Three qubits on a chain with XX coupling, and one mode with transverse coupling

With Pauli matrices X, Y, Z and an untruncated oscillator a, in units of a's quantum,
H = 0.25(Z₁ + Z₂ + Z₃) + 0.5(X₁X₂ + X₂X₃) + a†a + 0.5(X₁ + X₂ + X₃)(a + a†).
Bound the ground energy E from below, by sums of squares and by constraints on the ground state's moments.

Bounds are rounded outwards (lower ones down, upper ones up). Gaps and percentages come from the printed numbers, unless stated otherwise.

H is real and commutes with Z₁Z₂Z₃(−1)^(a†a) and the relabelling (3 → 1, 1 → 3). A Ritz state with up to 16 quanta gives E ≤ −1.5373667, which is S ≈ 0.336 below the uncoupled level at −1.2016. Dropping the square A†A with A = 0.5(X₁ + X₂ + X₃) + a leaves −0.75 + 0.25(Z₁ + Z₂ + Z₃) − 0.5X₁X₃, so E ≥ −1.7072, a gap of 0.51 S.

Any other squares A†A may be dropped too, if what remains acts on the qubits alone. Letting A combine a, a† and qubit operators of the same symmetry gives −1.5493, closing 93% of that gap. Further terms in A, the best pair first, with the runners-up in brackets:
Z₂a and Z₂a†: −1.5423, 97% closed (in their place, the pair with X₁X₃a would reach about −1.5423 and that with X₁Z₂X₃a −1.5445).
X₁X₃a and X₁X₃a†: −1.5387, 99% closed (in their place, the pair with X₁Z₂X₃a would reach about −1.5387 and that with Z₁Z₃a −1.5405).
Y₁Y₃a and Y₁Y₃a†: −1.53803, 99.6% closed (in their place, the pair with Z₁Z₃a would reach about −1.53803 and that with Y₁Z₂Y₃a −1.53803).

Pruned and rounded, such a certificate is H = R + Σ Qᵢⱼvᵢ†vⱼ, with Q positive semidefinite and given by its lower triangle:
v = (X₁ + X₃, X₂, iY₂, X₁Z₃ + Z₁X₃, X₁X₂X₃, a, a†, X₁X₃a, X₁X₃a†),
Q = [0.253; 0.106, 0.192; −0.054, −0.125, 0.101; 0.06, −0.001, 0, 0.029; 0.143, 0, 0, 0.047, 0.116; 0.25, 0.16, −0.055, 0.053, 0.091, 0.379; −0.092, 0.063, −0.055, −0.053, −0.089, −0.09, 0.133; 0.232, 0, 0, 0.056, 0.191, 0.106, −0.106, 0.373; 0.11, −0.002, 0, 0.056, 0.086, 0.106, −0.106, 0.09, 0.115].
Expanding reproduces H's terms with oscillators, here up to adjoints and relabelling:
X₁a: 0.25 − 0.092 + 0.232 + 0.11 = 0.5
X₂a: 0.16 + 0.063 + 0.191 + 0.086 = 0.5
a†a: 0.379 + 0.133 + 0.373 + 0.115 = 1
iY₁a: 0.056 − 0.056 = 0
iY₂a: 0.055 − 0.055 = 0
X₁Z₃a: 0.053 − 0.053 = 0
X₁X₂X₃a: −0.002 + 0.091 − 0.089 = 0
a²: −0.09 + 0.09 = 0
X₁X₃a²: 0.106 − 0.106 = 0
X₁X₃a†a: 2·0.106 − 2·0.106 = 0
What remains is R = −1.221 + 0.13(Z₁ + Z₃) + 0.002(X₁X₂ + X₂X₃) − 0.294X₁X₃ − 0.058Y₁Y₃ + 0.002(X₁X₂Z₃ + Z₁X₂X₃), whose lowest eigenvalue gives E ≥ −1.575. This short version closes 78% of the first gap.

Allowing every A that is linear in the oscillator is the same as minimizing ⟨H⟩ over moments of degree 2 with all ⟨A†A⟩ ≥ 0, and gives −1.53786. An eigenstate also has ⟨[H, O]⟩ = 0, which that optimum violates. Of the most violated cases, these four gain most, with shares from unrounded bounds:
[H, X₁X₂a²] = −X₁a − X₂a − X₁X₂X₃a − 2X₁X₂a² + 0.5i(X₁Y₂a² + Y₁X₂a²) has the mean −0.010. Imposed alone, it closes 2.4% of what is left.
[H, Z₁X₂a] = −0.5Z₁ − 0.5iY₁X₂ − 0.5Z₁X₂X₃ − iY₁a − Z₁X₂a + 0.5iZ₁Y₂a − i(Y₁X₂a² + Y₁X₂a†a) has the mean 0.0032. Imposed alone, it closes 2.3% of what is left.
[H, X₁Y₂Y₃a] = −0.5Y₂Y₃ + 0.5i(X₁Y₂Z₃ + X₁Z₂Y₃) + iZ₂Y₃a − 0.5i(X₁X₂Y₃a + X₁Y₂X₃a − Y₁Y₂Y₃a) − X₁Y₂Y₃a + i(X₁Y₂Z₃a² + X₁Y₂Z₃a†a + X₁Z₂Y₃a² + X₁Z₂Y₃a†a) has the mean 0.0031. Imposed alone, it closes 1.6% of what is left.
[H, X₂a] = −0.5 − 0.5(X₁X₂ + X₂X₃) − X₂a + 0.5iY₂a has the mean 0.0027. Imposed alone, it closes 1.3% of what is left.
A ground state has ⟨O†[H, O]⟩ ≥ 0 as well, since O cannot lower its energy. One case limits the fourth moment:
O = a²: ⟨X₁a†²a + X₂a†²a + X₃a†²a + 2a†²a²⟩ ≤ 0.

In the table O runs over the products whose commutator fits the degree, and ⟨Oᵢ†[H, Oⱼ]⟩ is a positive matrix. A row keeps the bound from a subset of its constraints if that came out higher.
constraints | moments | lower bound | gap/S | time
degree 2: squares | 67 | −1.53786 | 0.0015 | 20 ms
and [H, O] | 67 | −1.53760 | 6.9e-4 | 30 ms
and O†[H, O] | 67 | −1.53760* | 6.9e-4 | 0.2 s
degree 4: squares alone | 161 | −1.53786 | 0.0015 | 0.2 s
and O†[H, O] for O = a² | 161 | −1.537460 | 2.8e-4 | 0.1 s
and [H, O] | 161 | −1.5373745 | 2.3e-5 | 0.2 s
and O†[H, O] | 161 | −1.5373745* | 2.3e-5 | 3 s
*Proved, but the solver was too inaccurate to tell whether these constraints give more.
Squares of degree 4 alone gain nothing, as their quartic terms cannot cancel. The solver's residuals are bounded with the ground state's ‖aᵏψ‖ ≤ 1.5ᵏ, which follows from taking those powers for O. Maximizing ⟨H⟩ under the last row's constraints gives E ≤ −1.5348 with no trial state.

With ⟨H⟩ held below the Ritz bound, the sixth row encloses these moments of the equal mixture of ground states:
moment | first row's optimum (uncertified) | proved
⟨Z₁⟩ | −0.431 | [−0.4315, −0.4313]
⟨Z₂⟩ | −0.794 | [−0.7943, −0.7941]
⟨X₁X₂⟩ | −0.070 | [−0.0722, −0.0719]
⟨X₁a⟩ | −0.810 | [−0.8082, −0.8079]
⟨X₂a⟩ | −0.312 | [−0.3084, −0.3080]
⟨a²⟩ | 0.966 | [0.9620, 0.9623]
⟨a†a⟩ | 0.878 | [0.8730, 0.8734]